Raising a lower bound with cutting planes, one fixed square at a time: 4 electrons in 4 orbitals of OF⁺ at 1.20 Å

OF⁺, with its nuclei 1.20 Å apart along z. We keep 4 electrons in 4 localized ROHF/cc-pVTZ orbitals of the triplet, and freeze the other 12. Filled in the mean field: 1 = σ(O–F). Half filled: 2 = πx*(O–F), 3 = πy*(O–F). Empty: 4 = σ*(O–F).

Let a_p and b_p remove an up and a down electron from orbital p, and E_pq = a_p†a_q + b_p†b_q. Then H = Σ h_pq E_pq + ½ Σ (pq|rs) (E_pq E_rs − δ_qr E_ps) is defined by these rounded integrals, with h_pq = h_qp and (pq|rs) = (qp|rs) = (rs|pq). Any others are set to zero. That can drop small repulsion integrals, apart from their mean field, which we add to h. With that and the rounding, this H is only a model of the active space. Energies are in millihartree.
h11 = −4096, h22 = −3171, h33 = −3171, h44 = −2718, h14 = −209
(11|11) = 967, (11|22) = 666, (11|33) = 666, (11|44) = 834, (22|22) = 814, (22|33) = 737, (22|44) = 660, (33|33) = 814, (33|44) = 660, (44|44) = 791
(12|12) = 28, (13|13) = 28, (14|14) = 239, (23|23) = 38, (24|24) = 38, (34|34) = 38
(11|14) = −35, (22|14) = 135, (33|14) = 135, (44|14) = −27
(12|24) = 25, (13|34) = 25

E₀ is the lowest energy of this finite-basis H for 4 electrons with total spin 1. ⟨H⟩ is linear in the moments γ_pq = ⟨E_pq⟩ and Γ(pq|rs) = ⟨E_pq E_rs⟩ − δ_qr γ_ps, the spin-free one- and two-electron reduced density matrices (RDMs). As H is real, we can take the state to be real, with γ_pq = γ_qp and Γ(pq|rs) = Γ(rs|pq) = Γ(qp|sr). Minimizing ⟨H⟩ over all values of the moments that meet a chosen set of necessary conditions is a semidefinite program, and gives a lower bound (the variational 2-RDM method, or bootstrap).

Our operators are the excitations E_pq, the triplet excitations M_pq = √6 b_p†a_q, the singlet pairs S_pq = b_q a_p + b_p a_q, the triplet pairs T_pq = √6 a_q a_p, the hole pairs S† and T†, and c_p = √2 a_p and c†. The square roots only clear fractions. Averaging a state over all directions of its spin leaves γ and Γ unchanged, so we always do so, for trial states too. Then γ and Γ determine the averages of our operators' products, through ⟨a_p†a_q⟩ = γ_pq/2, ⟨a_p†b_r†b_s a_q⟩ = [2Γ(pq|rs) + Γ(ps|rq)]/6 and ⟨a_p†a_r†a_s a_q⟩ = [Γ(pq|rs) − Γ(ps|rq)]/6, and the same with a and b exchanged.

The N-representability conditions that we impose are:
- Sum rules, two for the number of electrons and one for the total spin: Σ γ_pp = 4, Σ_r Γ(pq|rr) = 3γ_pq and Σ Γ(pq|qp) = −4.
- The square O†O has ⟨O†O⟩ ≥ 0 for every real combination O of the operators in a chosen basis, so that their moment matrix ⟨A†B⟩ is positive semidefinite. It has a block for each type of operator, and the constant 1 counts as type E. Complete blocks give the P (S, T), Q (S†, T†) and G (E, M) conditions.

For a cubic operator O, the three-body terms cancel in the anticommutator {O†, O} = O†O + OO†, which we take as its square. So ⟨{O†, O}⟩ ≥ 0 is one more condition on the same moments (Erdahl). Cubic operators in the basis get blocks of their own, with entries ⟨{A†, B}⟩. The blocks Ec and Ma hold the products E_pq c_r (spin 1/2) and M_pq a_r (spin 3/2), and if complete they give the T2 condition. Sc and Ta hold S_pq c_r (spin 1/2) and T_pq a_r (spin 3/2), and give T1. Not all are independent, as S_pq c_r + S_qr c_p + S_rp c_q = 0.

This H is small enough to diagonalize, so we do that first. To make a trial state, we take the main kets of the exact lowest state, and optimize and round their amplitudes. This trial state, which we don't normalize, gives an upper bound. In its kets, pq creates the singlet pair a_p†b_q† + a_q†b_p†, pp creates a_p†b_p†, and a lone p creates a_p†.
ψ = 200|11 2 3⟩ − 19|44 2 3⟩ + 5|12 3 4⟩ − 5|34 1 2⟩
Its energy is U ≈ −10285.084, and its correlation energy, counted from its first ket, is 25. The orbitals hold 1.98, 1.00, 1.00 and 0.02 electrons. By the gap we mean U minus the lower bound, and by a gain or loss a rise or fall of the lower bound. We also use E₀ to judge our progress and decide when to stop.

We start with every linear and quadratic operator in the basis. The bound is then −10286.004.

Instead of enlarging the basis, we now add cutting planes: single conditions ⟨{O†, O}⟩ ≥ 0, in which O has up to 5 terms with fixed coefficients. The most violated cut on a few operators is the lowest eigenvector of their moment matrix at the minimizer. We also try 1 − θ times that matrix plus θ times the trial state's, which favours an O that nearly annihilates ψ. The eigenvectors are scaled and rounded to integers.

If the square averages to −v at the minimizer and to s in ψ, then moving the minimizer a fraction v/(v + s) of the way to ψ satisfies the cut. So its gain has the ceiling gap × v/(v + s). At each step we search the cubic operators for small sets that give a violated cut, and shortlist up to ten by cheap estimates that use ψ. We make their cuts for θ = 0, 0.5, 0.8 and 0.95, and discard any that the minimizer satisfies. We try the rest by solving again, and keep the best. Those that we show or work through are picked afterwards: the winner, and a random sample that favours cuts from the same set. Choices are made before rounding, and ties or very near ties are broken arbitrarily. Gains, losses and computed bounds follow from the rounded gaps, so a very small gain or loss shows as zero. Moments, matrix entries, weights and other diagnostics are each rounded from unrounded values, so they can disagree in the last digits, or show as zero when small. Numbers are computed in floating point unless they are called proved. Proved bounds are rounded outwards, and the windows between them come from the printed numbers, as do percentages. By the minimizer we mean the optimal moments, taken near their analytic centre if they aren't unique.

The dual solution is a certificate: it writes ⟨H⟩ as the bound plus nonnegative terms, such as weighted squares. A term's slack is its value in ψ, so the slacks add up to the gap and show where the bound, or ψ, falls short. In a tight certificate, an operator's square can therefore have a large weight only if the operator nearly annihilates ψ. A certificate's split into squares isn't unique, so squares that we quote in different places can come from different splits.

Step 1. The gap is 0.920. We try 20 cuts, and show 7.
The minimizer has Γ(24|42) = −0.015 (−0.009 in ψ; coefficient 38 in ⟨H⟩, counting every term with this moment) and Γ(12|24) = −0.073 (−0.054 in ψ; coefficient 50 in ⟨H⟩). For A = E24c1, B = E21c1 and C = E24c4,
⟨{A†, A}⟩ = 2γ22 − Γ(11|22) + Γ(11|44) + 2Γ(24|42) = −0.0101
⟨{A†, B}⟩ = Γ(11|14) + Γ(12|24) = −0.072, ⟨{B†, B}⟩ = γ22 + Γ(11|11) − Γ(11|22) = 1.00
⟨{A†, C}⟩ = −Γ(12|24) − Γ(14|22) + Γ(14|44) = 0.072, ⟨{B†, C}⟩ = Γ(14|14) = −0.19, ⟨{C†, C}⟩ = γ22 − Γ(22|44) + Γ(44|44) = 1.00
In ψ, these entries are 0.00494; −0.0541, 0.998; 0.0541, −0.188, 0.998.
θ | O | ⟨{O†, O}⟩ | in ψ | ceiling | gain
0 | 13A + B − C | −3.1 | 0.39 | 0.82 | 0.014
0.5 | 15A + B − C | −4.2 | 0.24 | 0.87 | 0.016
0.8 | 18A + B − C | −6.1 | 0.08 | 0.91 | 0.016
0.95 | 20A + B − C | −7.4 | 0.02 | 0.92 | 0.015
0.5 | 12 E34c1 + E31c1 | −2.2 | 0.41 | 0.78 | 0.008
0.5 | 24 S24c1 − S11c2 | −8.7 | 1.6 | 0.78 | 0.008
0.5 | 24 S34c1 − S11c3 | −8.7 | 1.6 | 0.78 | 0.008
We keep the square of 15 E24c1 + E21c1 − E24c4. To see why E24c1 and E21c1 go together, note that E24c1|12 3 4⟩ = −E21c1|11 2 3⟩ and E24c1|34 1 2⟩ = E21c1|11 2 3⟩. In ψ, |12 3 4⟩, |34 1 2⟩ and |11 2 3⟩ have amplitudes 5, −5 and 200, so they cancel in E24c1 + 0.05 E21c1. Its square averages to 0.0020 in ψ, against 0.0049 for E24c1 alone.

Step 2. The gap is 0.904. We try 23 cuts, and show 8.
Terms with most slack, taking at most one from each block: the square of M14 + 0.32 M44 + 0.15 M11 − 0.09 M41 + … with weight 326 has 0.65.
The minimizer has Γ(34|43) = −0.016 (−0.009 in ψ; coefficient 38 in ⟨H⟩). For A = E34c1 and B = E34c4,
⟨{A†, A}⟩ = 2γ33 − Γ(11|33) + Γ(11|44) + 2Γ(34|43) = −0.0107
⟨{A†, B}⟩ = −Γ(13|34) − Γ(14|33) + Γ(14|44) = 0.07, ⟨{B†, B}⟩ = γ33 − Γ(33|44) + Γ(44|44) = 1.00
In ψ, these entries are 0.00494; 0.0541, 1.00.
θ | O | ⟨{O†, O}⟩ | in ψ | ceiling | gain
0 | 10A − B | −1.5 | 0.41 | 0.71 | 0.116
0.5 | 12A − B | −2.2 | 0.41 | 0.76 | 0.122
0.8 | 14A − B | −3.1 | 0.45 | 0.79 | 0.124
0.95 | 15A − B | −3.5 | 0.49 | 0.79 | 0.124
0 | 17 M41a4 − M22a4 | −1.9 | 2.2 | 0.42 | 0.183
0.95 | 23 S34c1 − 17 S13c4 − S11c3 + S44c3 | −24 | 0.1 | 0.90 | 0.251
0 | 20 S34c1 − S11c3 | −6.0 | 1.6 | 0.71 | 0.114
0 | 21 S34c1 + S44c3 | −6.6 | 1.6 | 0.73 | 0.118
We keep the square of 23 S34c1 − 17 S13c4 − S11c3 + S44c3. Note that S34c1|34 1 2⟩ = −S11c3|11 2 3⟩. These kets have amplitudes −5 and 200 in ψ, so they cancel in S34c1 − 0.025 S11c3. Its square averages to 0.0020 in ψ, against 0.0049 for S34c1 alone.

Step 3. The gap is 0.653. We try 27 cuts, and show 8.
Slack in each block or other part of the certificate, leaving out any that rounds to zero: E 0.15, M 0.34, S† 0.13, cuts 0.03.
Terms with most slack: the square of M14 + 0.3 M44 − 0.09 M41 + 0.05 M11 + … with weight 213 has 0.23; the square of E12 + 0.06 E42 + … with weight 18 has 0.15.
The minimizer has Γ(12|21) = −0.996 (−0.989 in ψ; coefficient 28 in ⟨H⟩). For A = E21c4, B = E24c1, C = E21c1 and D = E24c4,
⟨{A†, A}⟩ = 2γ22 + Γ(11|44) + 2Γ(12|21) − Γ(22|44) = −0.0122
⟨{A†, B}⟩ = −γ22 − Γ(12|21) + Γ(14|41) − Γ(24|42) = 0.0035, ⟨{B†, B}⟩ = 2γ22 − Γ(11|22) + Γ(11|44) + 2Γ(24|42) = 0.005
⟨{A†, C}⟩ = Γ(11|14) − Γ(12|24) − Γ(14|22) = 0.061, ⟨{B†, C}⟩ = Γ(11|14) + Γ(12|24) = −0.06, ⟨{C†, C}⟩ = γ22 + Γ(11|11) − Γ(11|22) = 1.00
⟨{A†, D}⟩ = Γ(12|24) + Γ(14|44) = −0.06, ⟨{B†, D}⟩ = −Γ(12|24) − Γ(14|22) + Γ(14|44) = 0.06, ⟨{C†, D}⟩ = Γ(14|14) = −0.19, ⟨{D†, D}⟩ = γ22 − Γ(22|44) + Γ(44|44) = 1.00
In ψ, these entries are 0.00494; −0.00494, 0.0049; 0.0541, −0.0541, 0.998; −0.0541, 0.054, −0.188, 0.998.
θ | O | ⟨{O†, O}⟩ | in ψ | ceiling | gain
0 | 11A − 5B − C + D | −3.2 | 0.17 | 0.62 | 0.423
0.5 | 12A − 5B − C + D | −3.8 | 0.12 | 0.63 | 0.437
0.8 | 13A − 6B − C + D | −4.6 | 0.04 | 0.65 | 0.456
0.95 | 15A − 7B − C + D | −6.2 | <0.01 | 0.65 | 0.462
0.95 | 15 E21c4 + E24c4 | −3.6 | 0.49 | 0.57 | 0.363
0 | 22 S12c4 + S11c2 | −7.3 | 1.6 | 0.54 | 0.333
0 | 2 S12c4 − S14c2 | −0.085 | 0.020 | 0.53 | 0.299
0.95 | 30 S12c4 − S44c2 | −15 | 1.9 | 0.58 | 0.370
We keep the square of 15 E21c4 − 7 E24c1 − E21c1 + E24c4. Note that E21c4|12 3 4⟩ = 2 E21c1|11 2 3⟩. These kets have amplitudes 5 and 200 in ψ, so they cancel in E21c4 − 0.05 E21c1. Its square averages to 0.0020 in ψ, against 0.0049 for E21c4 alone.

Step 4. The gap is 0.191. We try 19 cuts, and show 6.
The minimizer has Γ(13|31) = −0.997 (−0.989 in ψ; coefficient 28 in ⟨H⟩) and Γ(34|43) = −0.002 (−0.009 in ψ; coefficient 38 in ⟨H⟩). For A = S14c3 and B = S34c1,
⟨{A†, A}⟩ = 4 − 2γ11 − 2γ33 − 2γ44 + Γ(11|33) + 2Γ(11|44) + 2Γ(14|41) + Γ(33|44) = 0.0001
⟨{A†, B}⟩ = −2 + γ11 + γ33 + γ44 − Γ(11|44) + Γ(13|31) − Γ(14|41) − Γ(33|44) − Γ(34|43) = −0.01484, ⟨{B†, B}⟩ = 4 − 2γ11 − 2γ33 − 2γ44 + Γ(11|33) + Γ(11|44) + 2Γ(33|44) + 2Γ(34|43) = 0.0176
In ψ, these entries are 0; 0, 0.0049.
θ | O | ⟨{O†, O}⟩ | in ψ | ceiling | gain
0 | 2A + B | −0.041 | 0.0049 | 0.171 | 0.080
0.8 | 3A + B | −0.071 | 0.0049 | 0.179 | 0.084
0.95 | 6A + B | −0.16 | 0.005 | 0.185 | 0.088
0.5 | 13 E31c4 − E31c1 | −2.5 | 0.43 | 0.163 | 0.077
0.8 | 29 S13c4 + S11c3 | −13 | 1.9 | 0.167 | 0.079
0.5 | S13c4 − S14c3 | −0.041 | 0.0049 | 0.171 | 0.080
We keep the square of 6 S14c3 + S34c1. Since S34c1 takes an electron from the nearly empty σ*(O–F), and its adjoint puts an electron into the nearly full σ(O–F), both nearly annihilate ψ, and its square averages to only 0.0049 there.

Step 5. The gap is 0.103. We try 14 cuts, and show 7.
The minimizer has Γ(24|42) = −0.0094 (−0.0089 in ψ; coefficient 38 in ⟨H⟩). For A = S14c2 and B = S12c4,
⟨{A†, A}⟩ = 4 − 2γ11 − 2γ22 − 2γ44 + Γ(11|22) + 2Γ(11|44) + 2Γ(14|41) + Γ(22|44) = 0.000007
⟨{A†, B}⟩ = −2 + γ11 + γ22 + γ44 − Γ(11|22) − Γ(11|44) − Γ(12|21) − Γ(14|41) + Γ(24|42) = −0.00098, ⟨{B†, B}⟩ = 4 − 2γ11 − 2γ22 − 2γ44 + 2Γ(11|22) + Γ(11|44) + 2Γ(12|21) + Γ(22|44) = 0.0057
In ψ, these entries are 0; 0, 0.0049.
θ | O | ⟨{O†, O}⟩ | in ψ | ceiling | gain
0 | 5A + B | −0.0039 | 0.0049 | 0.046 | 0.008
0.5 | 9A + B | −0.011 | 0.0049 | 0.071 | 0.019
0.8 | 19A + B | −0.029 | 0.0049 | 0.088 | 0.020
0.95 | 22 E24c1 + E21c1 − E24c4 | −0.52 | <0.001 | 0.103 | 0.047
0 | 39 S24c1 − 21 S14c2 − S11c2 + S44c2 | −2.8 | 0.11 | 0.099 | 0.043
0 | 40 S24c1 − S11c2 + S44c2 | −1.7 | 0.07 | 0.099 | 0.044
0.5 | 40 S13c4 + S11c3 − S44c3 | −1.3 | 0.07 | 0.098 | 0.005
We keep the square of 22 E24c1 + E21c1 − E24c4. Since E24c1 takes an electron from the nearly empty σ*(O–F), and its adjoint puts an electron into the nearly full σ(O–F), both nearly annihilate ψ, and its square averages to only 0.0049 there.

Step 6. The gap is 0.056. We try 6 cuts, and show 5.
Slack by part: E 0.004, M 0.029, S† 0.002, cuts 0.021.
For A = S13c4, B = S11c3 and C = S44c3,
⟨{A†, A}⟩ = 4 − 2γ11 − 2γ33 − 2γ44 + 2Γ(11|33) + Γ(11|44) + 2Γ(13|31) + Γ(33|44) = 0.00346
⟨{A†, B}⟩ = 2γ14 − 2Γ(11|14) + 2Γ(13|34) = −0.1024, ⟨{B†, B}⟩ = 8 − 8γ11 − 4γ33 + 4Γ(11|11) + 4Γ(11|33) = 3.99
⟨{A†, C}⟩ = 2γ14 − 2Γ(13|34) − 2Γ(14|33) − 2Γ(14|44) = 0.1024, ⟨{B†, C}⟩ = 4Γ(14|14) = −0.75, ⟨{C†, C}⟩ = 8 − 4γ33 − 8γ44 + 4Γ(33|44) + 4Γ(44|44) = 3.99
In ψ, these entries are 0.004943; −0.10825, 3.99; 0.10825, −0.75, 3.99.
θ | O | ⟨{O†, O}⟩ | in ψ | ceiling | gain
0 | 40A + B − C | −1.4 | 0.07 | 0.053 | 0.014
0 | 40 E31c4 + 27 E34c1 − E31c1 | −0.19 | 0.43 | 0.017 | 0.003
0.8 | 22 E31c4 − E31c1 + E34c4 | −0.46 | <0.001 | 0.056 | 0.018
0.8 | 40 S14c3 − 3 S13c4 | −0.032 | 0.044 | 0.024 | 0.001
0.95 | 40 S13c4 − 21 S14c3 + S11c3 − S44c3 | −2.6 | 0.07 | 0.055 | 0.014
We keep the square of 22 E31c4 − E31c1 + E34c4. Note that E31c4|12 3 4⟩ = E31c1|11 2 3⟩ and E31c4|34 1 2⟩ = −E31c1|11 2 3⟩. In ψ, |12 3 4⟩, |34 1 2⟩ and |11 2 3⟩ have amplitudes 5, −5 and 200, so they cancel in E31c4 − 0.05 E31c1. Its square averages to 0.0020 in ψ, against 0.0049 for E31c4 alone.

Step 7. The gap is 0.038. We try 10 cuts, and show 6.
Terms with most slack: the square of M14 − 0.09 M41 − 0.03 M22 + … with weight 104 has 0.028; the square of S34c1 − 0.74 S13c4 − 0.04 S11c3 + 0.04 S44c3 with weight 64 has 0.009.
The minimizer has Γ(34|43) = −0.0094 (−0.0089 in ψ; coefficient 38 in ⟨H⟩) and Γ(33|44) = 0.0199 (0.0203 in ψ). For A = S34c1, B = S13c4, C = S11c3 and D = S44c3,
⟨{A†, A}⟩ = 4 − 2γ11 − 2γ33 − 2γ44 + Γ(11|33) + Γ(11|44) + 2Γ(33|44) + 2Γ(34|43) = 0.00331
⟨{A†, B}⟩ = −2 + γ11 + γ33 + γ44 − Γ(11|33) − Γ(13|31) + Γ(14|41) − Γ(33|44) − Γ(34|43) = −0.003527, ⟨{B†, B}⟩ = 4 − 2γ11 − 2γ33 − 2γ44 + 2Γ(11|33) + Γ(11|44) + 2Γ(13|31) + Γ(33|44) = 0.00375
⟨{A†, C}⟩ = 2γ14 − 2Γ(11|14) − 2Γ(13|34) − 2Γ(14|33) = 0.0935, ⟨{B†, C}⟩ = 2γ14 − 2Γ(11|14) + 2Γ(13|34) = −0.0951, ⟨{C†, C}⟩ = 8 − 8γ11 − 4γ33 + 4Γ(11|11) + 4Γ(11|33) = 3.99
⟨{A†, D}⟩ = 2γ14 + 2Γ(13|34) − 2Γ(14|44) = −0.0935, ⟨{B†, D}⟩ = 2γ14 − 2Γ(13|34) − 2Γ(14|33) − 2Γ(14|44) = 0.095, ⟨{C†, D}⟩ = 4Γ(14|14) = −0.747, ⟨{D†, D}⟩ = 8 − 4γ33 − 8γ44 + 4Γ(33|44) + 4Γ(44|44) = 3.99
In ψ, these entries are 0.004943; −0.004943, 0.004943; 0.10825, −0.10825, 3.99; −0.10825, 0.10825, −0.7513, 3.99.
θ | O | ⟨{O†, O}⟩ | in ψ | ceiling | gain
0 | 32A − 17B − C + D | −0.65 | 0.13 | 0.032 | 0.011
0.5 | 31A − 15B − C + D | −0.52 | 0.024 | 0.036 | 0.015
0.8 | 31A − 13B − C + D | −0.41 | <0.001 | 0.038 | 0.017
0 | 16 E34c1 − 8 E31c4 + E31c1 − E34c4 | −0.15 | 0.022 | 0.033 | 0.012
0.8 | 22 E34c1 + E31c1 − E34c4 | −0.14 | <0.001 | 0.038 | 0.012
0.5 | 40 S34c1 − S11c3 + S44c3 | −0.19 | 0.071 | 0.028 | 0.010
We keep the square of 31 S34c1 − 13 S13c4 − S11c3 + S44c3.

Step 8. The gap is 0.021. We try 14 cuts, and show 7.
The minimizer has Γ(12|24) = −0.065 (−0.054 in ψ; coefficient 50 in ⟨H⟩). For A = S12c4, B = S11c2 and C = S44c2,
⟨{A†, A}⟩ = 4 − 2γ11 − 2γ22 − 2γ44 + 2Γ(11|22) + Γ(11|44) + 2Γ(12|21) + Γ(22|44) = 0.006777
⟨{A†, B}⟩ = 2γ14 − 2Γ(11|14) + 2Γ(12|24) = −0.1297, ⟨{B†, B}⟩ = 8 − 8γ11 − 4γ22 + 4Γ(11|11) + 4Γ(11|22) = 3.988
⟨{A†, C}⟩ = 2γ14 − 2Γ(12|24) − 2Γ(14|22) − 2Γ(14|44) = 0.1297, ⟨{B†, C}⟩ = 4Γ(14|14) = −0.746, ⟨{C†, C}⟩ = 8 − 4γ22 − 8γ44 + 4Γ(22|44) + 4Γ(44|44) = 3.99
In ψ, these entries are 0.004943; −0.10825, 3.99; 0.10825, −0.751, 3.99.
θ | O | ⟨{O†, O}⟩ | in ψ | ceiling | gain
0 | 35A + B − C | −0.39 | 0.38 | 0.011 | 0.005
0.5 | 39A + B − C | −0.46 | 0.11 | 0.017 | 0.013
0.8 | 40A + B − C | −0.44 | 0.071 | 0.018 | 0.014
0.95 | 38 E24c1 − 27 E21c4 + 3 E21c1 − 3 E24c4 | −0.21 | 0.002 | 0.021 | 0.008
0.8 | 23 S24c1 − 20 S12c4 − S11c2 + S44c2 | −0.37 | 0.003 | 0.021 | 0.014
0.95 | 40 S24c1 − S11c2 + S44c2 | −0.52 | 0.071 | 0.018 | 0.013
0 | 25 S13c4 − 17 S34c1 + S11c3 − S44c3 | −0.037 | 0.016 | 0.015 | 0.003
We keep the square of 23 S24c1 − 20 S12c4 − S11c2 + S44c2. Note that S24c1|12 3 4⟩ = 0.5 S11c2|11 2 3⟩ and S24c1|34 1 2⟩ = −0.5 S11c2|11 2 3⟩. In ψ, |12 3 4⟩, |34 1 2⟩ and |11 2 3⟩ have amplitudes 5, −5 and 200, so they cancel in S24c1 − 0.025 S11c2. Its square averages to 0.0020 in ψ, against 0.0049 for S24c1 alone.

Step 9. The gap is 0.007. We try 7 cuts, and show 5.
Slack by part: E 0.001, S† 0.001, cuts 0.005.
The minimizer has Γ(12|24) = −0.069 (−0.054 in ψ; coefficient 50 in ⟨H⟩). For A = E21c4, B = E21c1 and C = E24c4,
⟨{A†, A}⟩ = 2γ22 + Γ(11|44) + 2Γ(12|21) − Γ(22|44) = 0.007623
⟨{A†, B}⟩ = Γ(11|14) − Γ(12|24) − Γ(14|22) = 0.06931, ⟨{B†, B}⟩ = γ22 + Γ(11|11) − Γ(11|22) = 0.9967
⟨{A†, C}⟩ = Γ(12|24) + Γ(14|44) = −0.06931, ⟨{B†, C}⟩ = Γ(14|14) = −0.1864, ⟨{C†, C}⟩ = γ22 − Γ(22|44) + Γ(44|44) = 0.997
In ψ, these entries are 0.004943; 0.054126, 0.9975; −0.054126, −0.18784, 0.9975.
θ | O | ⟨{O†, O}⟩ | in ψ | ceiling | gain
0 | 17A − B + C | −0.14 | 0.12 | 0.004 | 0.001
0.5 | 19A − B + C | −0.15 | 0.042 | 0.005 | 0.002
0.8 | 21A − B + C | −0.094 | 0.0040 | 0.007 | 0.002
0.95 | 20A − B + C | −0.13 | 0.018 | 0.006 | 0.002
0.95 | 40 S12c4 + S11c2 − S44c2 | −0.52 | 0.071 | 0.006 | 0.002
We keep the square of 21 E21c4 − E21c1 + E24c4.

With 9 cuts, the bound is −10285.089 and the gap is 0.005. We stop here, because our limited search finds no candidate that gains much, though a wider one might. These are the cuts' weights in the final certificate, and what each is now worth:
step | gain when added | weight now | loss if removed now
1 | 0.016 | 0 | 0.000
2 | 0.251 | 0.039 | 0.014
3 | 0.462 | 0.021 | 0.000
4 | 0.088 | 0 | 0.000
5 | 0.047 | 0 | 0.000
6 | 0.018 | 0.13 | 0.050
7 | 0.017 | 0.074 | 0.032
8 | 0.014 | 0.14 | 0.016
9 | 0.002 | 0.020 | 0.002
Putting the cuts' terms into the basis instead (16 more operators), so that the solver can choose the coefficients, leaves a gap of 0.002.

For comparison, we can always take the most violated cut that we find, with θ = 0. To offset the factors √6, we divide the violations in blocks Ma and Ta by 1.5 before comparing them. That gives these cuts and gaps: 9 E24c1 − 4 E21c4 + E21c1 − E24c4 → 0.904; 13 S13c4 − 13 S34c1 + S11c3 − S44c3 → 0.628; S14c3 − S34c1 → 0.585; 2 S12c4 − S14c2 → 0.443; 11 E21c4 − 8 E24c1 − E21c1 + E24c4 → 0.330; 34 S24c1 − 19 S14c2 − S11c2 + S44c2 → 0.275; 11 E34c1 − 10 E31c4 + E31c1 − E34c4 → 0.076; 34 S13c4 − 21 S14c3 + S11c3 − S44c3 → 0.073; 15 E24c1 − 8 E21c4 + E21c1 − E24c4 → 0.046. After as many cuts, the search above had 0.005.

Completing every cubic block would leave a gap of 0.002.

The sum-of-squares certificate for the conditions that we chose, rounded to rational numbers and verified in exact arithmetic, proves E₀ ≥ −10285.089.

With the trial state, we have proved −10285.089 ≤ E₀ ≤ −10285.083, a window of 0.006, or 0.024% of ψ's correlation energy. Our earlier diagonalization gave E₀ ≈ −10285.086, so the lower bound is off by 0.003 and the upper by 0.003.